How much do the electrons of Gd²⁵⁺ repel?

Gd²⁵⁺ (yttrium-like gadolinium) has 39 electrons and a fixed nucleus, with H = Σᵢ(−½∇ᵢ² − 64/rᵢ) + W (continuum, nonrelativistic, atomic units), where W sums 1/rᵢⱼ over 741 pairs. Bound ⟨W⟩ and ⟨Σ1/rᵢ⟩ in an exact ground state, of energy E.

Bounds are rounded outwards (lower ones down, upper ones up). The gap and percentages come from the printed numbers.

The Hartree–Fock determinant [Kr] 4d³ ⁴F gives E ≤ −10535. So for any number t, a lower bound L on H + tW gives, in the ground state, t⟨W⟩ ≥ L − E ≥ L + 10535. Smearing the 39 electrons to Gaussians of width s lowers their repulsion, and their difference from a screening charge (charges q shaped like exp(−r²/a²)) has a positive Coulomb energy. Dropping that square gives Onsager's inequality W ≥ Σᵢu(rᵢ) − D, with u(r) = maxₛ[Σq erf(r/√(a² + s²))/r − 1/(√(2π)s)] and D = ΣΣqq′/√(π(a² + a′²)). That leaves independent electrons, whose lowest levels we add up. At t = 0, (q, a) = (1.7, 0.023), (6.1, 0.066), (16.9, 0.18), (14.2, 0.45) gives D ≤ 2873.70 (the unrounded sum of self-energies near 50.1, 225, 633, 179 and cross terms near 167, 179, 60.5, 607, 215, 559). At a few radii, with one term for each Gaussian and the smeared electron's self-energy last, adding the terms as rounded:

r | best s | u(r) | screened charge 64 − ru
0.01 | 0.016 | 66 + 101 + 105 + 36 − 25 = 283 | 61.2
0.02 | 0.018 | 57 + 98 + 105 + 36 − 22 = 274 | 58.5
0.05 | 0.027 | 32.4 + 82.8 + 102.2 + 35.4 − 14.8 = 238.0 | 52.1
0.1 | 0.042 | 16.9 + 56.7 + 93.9 + 34.9 − 9.5 = 192.9 | 44.7
0.2 | 0.070 | 8.5 + 30.4 + 72.4 + 33.0 − 5.7 = 138.6 | 36.3
0.5 | 0.18 | 3.40 + 12.20 + 33.62 + 24.29 − 2.22 = 71.29 | 28.4
1 | 0.40 | 1.70 + 6.10 + 16.88 + 13.93 − 1.00 = 37.61 | 26.4

Lower bounds on the filled levels of −½∇² − 64/r + u are 1s² −1779.98, 2s² −312.58, 2p⁶ −300.12, 3s² −92.96, 3p⁶ −87.29, 3d¹⁰ −76.54, 4s² −39.10, 4p⁶ −36.71, 4d³ −32.39, so E ≥ −7856.53 − 2873.70 ≥ −10731. That gap, 196 or 1.9% of the upper bound's size, gets divided by t, so t can't be small, while a large t distorts the atom.

The ground state's kinetic energy is |E| (virial theorem), so rescaling it gives the sharper 2|E| − t⟨W⟩ ≤ 2√(|E||L|). As |E| − √(|E||L|) grows with |E| here, 10535 may stand for |E|. The table shows both versions.

t | L | ⟨W⟩, plain | ⟨W⟩, rescaled
−1 | −13696 | ≤ 3161 | ≤ 2954
−0.95 | −13531 | ≤ 3154 | ≤ 2957
−0.7 | −12730 | ≤ 3136 | ≤ 2988
−0.5 | −12122 | ≤ 3174 | ≤ 3063
−0.3 | −11543 | ≤ 3360 | ≤ 3284
−0.15 | −11128 | ≤ 3954 | ≤ 3900
0.15 | −10351 | ≥ 1226 | ≥ 1232
0.3 | −9989 | ≥ 1820 | ≥ 1844
0.5 | −9537 | ≥ 1996 | ≥ 2045
0.7 | −9123 | ≥ 2017 | ≥ 2089
1 | −8596 | ≥ 1939 | ≥ 2037
1.5 | −7965 | ≥ 1713 | ≥ 1832

At t = −1, the repulsion is gone, and L = −64²(2/2 + 8/8 + 18/18 + 11/32). Hence ⟨W⟩ ≤ 2(10535 − √(10535 × 13696))/(−1) ≤ 2954.

At t = 0.7, with u and D multiplied by 1.7, (q, a) = (2, 0.025), (6.8, 0.078), (17.9, 0.24), (11, 0.86) gives 1.7D ≤ 3677.99 (the unrounded sum of self-energies near 109, 402, 905, 95.4 and cross terms near 319, 285, 49.1, 925, 166, 423) and, per electron, the lower bounds 1s² −1657.73, 2s² −225.31, 2p⁶ −207.47, 3s² −36.03, 3p⁶ −29.10, 3d¹⁰ −16.06, 4s² −4.54, 4p⁶ −2.69, 5s² −0.47, 5p −0.28, so H + tW ≥ −5444.60 − 3677.99 ≥ −9123. Hence ⟨W⟩ ≥ 2(10535 − √(10535 × 9123))/0.7 ≥ 2089.

So 2089 ≤ ⟨W⟩ ≤ 2954, around the determinant's 2739. The width is 32% of that value and 4.4 times the energy gap, and rescaling removed 23% of the plain interval. The virial theorem also gives 64⟨Σ1/rᵢ⟩ = ⟨W⟩ + 2|E|, so ⟨Σ1/rᵢ⟩ is between (2089 + 21070)/64 ≥ 361 and (2954 + 21462)/64 ≤ 382. The determinant has 2 × 63.5 + 2 × 14.8 + 6 × 14.8 + 2 × 5.6 + 6 × 5.6 + 10 × 5.4 + 2 × 2.6 + 6 × 2.5 + 3 × 2.4 ≈ 372, subshell by subshell. The ratio of repulsion to nuclear attraction, ⟨W⟩/(⟨W⟩ + 2|E|), lies between 0.088 and 0.123.